Certified correlations of the spin-1 Heisenberg comb

Each cell n ∈ ℤ has spins aₙ and bₙ of length 1 (ħ = 1), and

H = Σₙ [aₙ·aₙ₊₁ + 0.5 aₙ·bₙ].

Bound the mean of O = aₙ·aₙ₊₁, averaged over n, in every ground state, and then other correlations.

Bounds are rounded outwards (lower ones down, upper ones up). Widths come from the printed bounds.

The spectrum of O runs from −2 to 1. A matrix-product state of bond dimension χ = 48 has energy at most U = −1.8921 per cell. A ground state of H is a trial state for H + tΣₙO, so if that operator's energy is at least L(t), then t⟨O⟩ ≥ L(t) − U.

For t = 2, that operator is the sum of the translates of

K = 1.5 a₁·a₂ + 1.5 a₂·a₃ + 0.5 a₂·b₂.

The cluster also holds b₁, which this operator leaves free but the sectors count. The lowest sectors of K begin at −4.854 for total spin 1, −4.854 for 2 and −4.854 for 3. The lowest is a root of 4λ³ + 16λ² − 31λ − 70. So ⟨O⟩ ≥ (−4.854 + 1.8921)/2 ≥ −1.481.

For t = −0.5, take

K = 0.25 a₁·a₂ + 0.25 a₂·a₃ + 0.05 a₁·b₁ + 0.45 a₂·b₂.

The lowest sectors of K begin at −1.366 for total spin 1, −1.323 for 2 and −1.246 for 3. So ⟨O⟩ ≤ (−1.366 + 1.8921)/(−0.5) ≤ −1.052.

Averaged over translations, any state's density matrix on the consecutive sites a₁, b₁, a₂, b₂, a₃, b₃, a₄ (written a₁…a₄) has equal marginals on its first and last five spins. Minimizing the energy over all such matrices, at round values of t picked with hindsight from the optimization below, gives:

t | L(t) | ⟨O⟩
−1 | −1.001 | ≤ −0.891
−0.5 | −1.335 | ≤ −1.114
−0.2 | −1.6922 | ≤ −0.999
0.5 | −2.616 | ≥ −1.448
1 | −3.308 | ≥ −1.416
2 | −4.731 | ≥ −1.420

With t optimized for each side, and shown rounded, the interval closes as follows. Each row rests on separate certificates, which are not printed. At infinite t, H drops out, which leaves a bound on O alone, such as an end of its spectrum. Widths are fractions of the operator's spectral range.

best cluster tried of each length, by L(0) | L(0) | best t (lower, upper) | ⟨O⟩ | width | time
a₁b₁a₂ | −2.323 | ∞, −0.805 | −2 to −0.980 | 34% | 0.2 s
a₁…b₂ | −2.323 | ∞, −0.805 | −2 to −0.980 | 34% | 0.06 s
a₁…a₃ | −2.00001 | 2.75, −0.613 | −1.448 to −1.067 | 13% | 0.1 s
b₁…a₄ | −1.959 | 1.46, −0.527 | −1.424 to −1.097 | 11% | 0.3 s
a₁…a₄ | −1.948 | 1.249, −0.493 | −1.414 to −1.114 | 10% | 0.8 s

Without any U, a₁…a₄ allows −1.501 to 1; with U = −1.49999 (χ = 1), −1.501 to −0.551; with U = −1.838 (χ = 2), −1.447 to −1.015; with U = −1.873 (χ = 4), −1.428 to −1.077.

The same method bounds other means. The last two columns, from the density matrix that gives L(0) and from the trial state, are uncertified.

operator | spectral range | proved on a₁…a₄ | width | at L(0) | trial state
aₙ·aₙ₊₁ | 3 | −1.414 to −1.114 | 10% | −1.298 | −1.244
aₙ·bₙ | 3 | −1.556 to −0.956 | 20% | −1.298 | −1.296
(aₙ·bₙ)² | 3 | 1.880 to 2.836 | 32% | 2.348 | 2.347
bₙ·aₙ₊₁ | 3 | 0.749 to 1 | 8.4% | 0.942 | 0.913
(bₙ·aₙ₊₁)² | 3 | 1 to 1.096 | 3.2% | 1.001 | 1.003
bₙ·bₙ₊₁ | 3 | −1.414 to −0.723 | 23% | −1.298 | −1.131
bₙ·aₙ₊₂ | 3 | −1.214 to −0.554 | 22% | −0.932 | −0.823
aₙ·aₙ₊₂ | 3 | 0.643 to 1 | 12% | 0.942 | 0.780
bₙ·bₙ₊₂ | 3 | 0.355 to 1 | 22% | 0.942 | 0.884

These averages over n have consequences. The spins aₙ and aₙ₊₁ are entangled for at least some n, as −1.114 < −1, the limit for separable states.